Local energies of the spin-½ XXZ bond-alternating chain with a staggered field along x

Each cell n ∈ ℤ has spins aₙ and bₙ of length ½ (ħ = 1), and

H = Σₙ [aˣₙbˣₙ + aʸₙbʸₙ + 3 aᶻₙbᶻₙ + 0.5 (bˣₙaˣₙ₊₁ + bʸₙaʸₙ₊₁) + 1.5 bᶻₙaᶻₙ₊₁ + 0.1 aˣₙ − 0.1 bˣₙ].

Bound the ground-state energy per cell, e, by Barta's inequality with Jastrow functions.

Bounds are rounded outwards (lower ones down, upper ones and ⟨H⟩ up). Gaps come from the printed bounds.

Turning every aₙ by π about z leaves no positive off-diagonal element. The ground state is then nonnegative, so for any ψ > 0, e is an average of the local energy Hψ/ψ per cell over configurations, and at least its minimum. A pattern lists the sites in the order a₁, b₁, a₂, … and repeats.

For ψ = 1 the local energy is 1.025 on ↑↑, −1.975 on ↑↓, −0.475 on ↑↑↑↓, 0.025 on ↑↑↓↓, −0.975 on ↑↓↓↑ and −157/120 on ↑↓↑↓↓↑, and a search of all patterns finds nothing lower than −1.975.

For ψ = Πₙ u^(2 aᶻₙbᶻₙ) v^(2 bᶻₙaᶻₙ₊₁), lowering aᶻₙ and raising bᶻₙ multiplies ψ by v^(−2bᶻₙ₋₁ + 2aᶻₙ₊₁); lowering bᶻₙ and raising aᶻₙ₊₁, by u^(−2aᶻₙ + 2bᶻₙ₊₁); lowering aᶻₙ, by u^(−2bᶻₙ) v^(−2bᶻₙ₋₁); lowering bᶻₙ, by u^(−2aᶻₙ) v^(−2aᶻₙ₊₁) (with the values before the move).

pattern | local energy | at u = 2/5, v = 3/4
↑↑ | 1.125 − 0.1u⁻¹v⁻¹ | 0.7917
↑↓ | −1.125 − 0.5v² − 0.1uv − 0.25u² | −1.47625
↑↑↑↓ | −0.375 − 0.025(u⁻¹v⁻¹ + u⁻¹v + uv⁻¹ + uv) | −0.5260
↑↑↓↓ | 0.375 − 0.25u⁻² − 0.1u⁻¹v | −1.3750
↑↓↓↑ | −0.375 − 0.5v⁻² − 0.1uv⁻¹ | −1.3172

Each piece of the local energy depends on at most four consecutive spins, so a configuration is a path through overlapping words, and the lowest is a cycle. The table shows a few, including the lowest from a search of them all, the pattern ↑↓, so e ≥ −1.47625.

For ψ = Πₙ u^(2 aᶻₙbᶻₙ) v^(2 (aᶻₙaᶻₙ₊₁ + bᶻₙbᶻₙ₊₁)) w^(2 bᶻₙaᶻₙ₊₁), lowering aᶻₙ and raising bᶻₙ multiplies ψ by v^(−2aᶻₙ₋₁ + 2bᶻₙ₋₁ − 2aᶻₙ₊₁ + 2bᶻₙ₊₁) w^(−2bᶻₙ₋₁ + 2aᶻₙ₊₁); lowering bᶻₙ and raising aᶻₙ₊₁, by u^(−2aᶻₙ + 2bᶻₙ₊₁) v^(−2bᶻₙ₋₁ + 2aᶻₙ − 2bᶻₙ₊₁ + 2aᶻₙ₊₂); lowering aᶻₙ, by u^(−2bᶻₙ) v^(−2aᶻₙ₋₁ − 2aᶻₙ₊₁) w^(−2bᶻₙ₋₁); lowering bᶻₙ, by u^(−2aᶻₙ) v^(−2bᶻₙ₋₁ − 2bᶻₙ₊₁) w^(−2aᶻₙ₊₁).

pattern | local energy | at u = 3/10, v = 7/8, w = 7/13
↑↑ | 1.125 − 0.1u⁻¹v⁻²w⁻¹ | 0.3164
↑↓ | −1.125 − 0.5v⁻⁴w² − 0.1uv⁻²w − 0.25u²v⁻⁴ | −1.4318
↑↑↑↓ | −0.375 − 0.025(u⁻¹v⁻²w + u⁻¹v²w⁻¹ + uv⁻²w⁻¹ + uv²w) | −0.5734
↑↑↓↓ | 0.375 − 0.25u⁻²v⁴ − 0.1u⁻¹v²w | −1.3907
↑↓↓↑ | −0.375 − 0.5v⁴w⁻² − 0.1uv²w⁻¹ | −1.4285

With words of six spins, the search finds no cycle below the pattern ↑↓, so e ≥ −1.4318.

A matrix-product state of bond dimension 32 gives e ≤ −1.3418. Each row below optimizes one factor for every product of z components of its type and of even degree. Distances count places in the order above. The factors printed above were simplified, so a row of the same type can do better. A gap is the distance to −1.3418 as a fraction of |e| ≈ 1.3418.

products | factors | e ≥ | gap | some lowest patterns | ⟨H⟩ in ψ | time
pairs, distance ≤ 1 | 2 | −1.439 | 7.2% | ↓↑, ↑↑↓↓, ↑↓↓↑ | −1.202 | 0.01 s
pairs, distance ≤ 2 | 4 | −1.430 | 6.6% | ↑↓, ↓↑, ↑↑↓↓ | −1.253 | 0.01 s
pairs, distance ≤ 3 | 6 | −1.385 | 3.2% | ↑↓, ↓↑, ↑↑↓↓ | −1.278 | 0.02 s
pairs, distance ≤ 4 | 8 | −1.385 | 3.2% | ↑↓, ↓↑, ↑↑↓↓ | −1.282 | 0.02 s
pairs, distance ≤ 5 | 10 | −1.374 | 2.4% | ↑↓, ↓↑, ↑↑↓↓ | −1.291 | 0.1 s
pairs, distance ≤ 6 | 12 | −1.374 | 2.4% | ↑↑, ↑↓, ↓↑ | not computed | 0.4 s
degree ≤ 4, distance ≤ 3 | 8 | −1.372 | 2.3% | ↑↓, ↓↑, ↑↑↓↓↑↓ | −1.325 | 0.03 s
degree ≤ 4, distance ≤ 4 | 16 | −1.370 | 2.1% | ↑↓, ↓↑, ↑↑↓↑↓↓ | −1.329 | 0.08 s

So local energies and that state give −1.370 ≤ e ≤ −1.3418. The lower bound comes from the optimized factors of the row “degree ≤ 4, distance ≤ 4”, by a separate certificate that is not printed. For comparison, locally translation-invariant density matrices on seven spins give e ≥ −1.3514 (0.3 s), a gap of 0.0096, which is 2.9 times narrower than the 0.0282 of local energies. Altogether, with those density matrices, −1.3514 ≤ e ≤ −1.3418.